Diffusion coefficient of a lattice gas whose particles have two internal states

Each site of an infinite chain is empty (0) or holds one particle, in state X or Y. Strings of adjacent sites change at these rates:
X0 ⇌ 0X: 4 both ways
Y0 ⇌ 0Y: 1 both ways
X ⇌ Y: 1/4 forward, 1/2 back
XX ⇌ YY: 1 forward, 4 back
In equilibrium the sites are independent, and 0, X, Y have probabilities 2/5, 2/5, 1/5. Particles are conserved, so there is no gap: if nothing else is conserved, hydrodynamics predicts that a wave of small wave number k relaxes at the rate Dk². Bound the Green–Kubo coefficient D.

Bounds are rounded outwards (lower ones down, upper ones up). Percentages come from the printed bounds, and the one after “at least” is rounded down.

The density is 3/5, and the particle number's variance per site is χ = 6/25. By the Varadhan–Spohn formula, Dχ is the infimum of ΣPc(d + δG)². The sum is over the forward moves, of probability P, rate c and particle displacement d, and δG is the change in any weighted count G of local patterns. G = 0 gives Dχ ≤ (4/25)(4) + (2/25) = 18/25, so D ≤ 3.

Upper bounds. Let N count a pattern, with * for any site. Scaling one count optimally removes b²/A, where b = ΣPc·d·δG and A = ΣPc·δG². For G = N(XY) − N(YX), the flux Pc splits by (d, δG), apart from (0, 0), as (0, −1): 39/625, (0, 1): 39/625, (1, −2): 8/625, (1, −1): 24/625, (1, 0): 274/625, (1, 1): 128/625, (1, 2): 16/625. The distinct gains from a pattern of up to 3 sites that contains no 0, alone or less its mirror image:
G | b | A | D ≤
N(XY) | 12/125 | 343/1250 | 2.861
N(XXY) | 24/625 | 0.1431 | 2.958
N(XYY) | 12/625 | 0.1252 | 2.988
N(XY) − N(YX) | 24/125 | 326/625 | 2.706
N(XXY) − N(YXX) | 48/625 | 0.2524 | 2.903
N(XYY) − N(YYX) | 24/625 | 0.1649 | 2.963
Together, N(XY) − N(YX), N(X*Y) − N(Y*X) and N(XYY) − N(YYX) have A = [[8150,−2600,2230], [−2600,10750,1630], [2230,1630,2576]]/15625 and b = (24/125, 0, 24/625). The weights −A⁻¹b = (−0.509, −0.171, 0.316) remove b·A⁻¹b, and give D ≤ 2.644.

Lower bounds. Take other reversible rates a, of either sign, on the same moves, such that forward minus backward rates in a window equal h(window less its last site) − h(window less its first). Then ΣPa·δG = 0 for every G, and Cauchy–Schwarz gives Dχ ≥ (ΣPad)²/Σ(Pa²/c).
With each rule padded to 2 sites (an odd extra site goes on the right), take a = 26 for X0→0X, 24 for Y0→0Y, 1 for XX→YX, 2 for XY→YY, −1 for XX→YY, and otherwise 0. Then h = 26[X] + 24[Y], where brackets test a pattern. So Dχ ≥ (152/25)²/(376/5), and D ≥ 2.048.
With each rule padded to 3 sites (an odd extra site goes on the right), take a = 10 for X00→0X0, 10 for X0X→0XX, 10 for X0Y→0XY, 7 for Y00→0Y0, 7 for Y0X→0YX, 7 for Y0Y→0YY, 1 for 0XX→0YX, 1 for 0XY→0YY, −1 for XX0→XY0, −1 for YX0→YY0, and otherwise 0. Then h = 10[X*] − [XX] − [XY] + 7[Y*] + 2[YX] + 2[YY]. So Dχ ≥ (54/25)²/(1086/125), and D ≥ 405/181.

Optimizing over all patterns, or all such rates, within a window:
sites | independent choices of a | D ≥ | D ≤ | seconds
2 | 2 | 2.048 | 2.706 | <0.01
3 | 4 | 2.238 | 2.638 | 0.01
4 | 15 | 2.476 | 2.616 | 0.2
5 | 41 | 2.533 | 2.609 | 1
6 | 128 | 2.570 | – | 1

So 2.570 ≤ D ≤ 2.609, a width of 1.5% of the upper bound. The uncorrelated estimate G = 0 is too high by at least 14%. With the same rates at other densities (a on 5 sites, G on 4):
density | bound from G = 0 | D ≥ | D ≤
1/7 | 3.000 | 2.736 | 2.841
1/3 | 3.000 | 2.599 | 2.715
9/11 | 3.000 | 2.512 | 2.566
27/29 | 3.000 | 2.506 | 2.546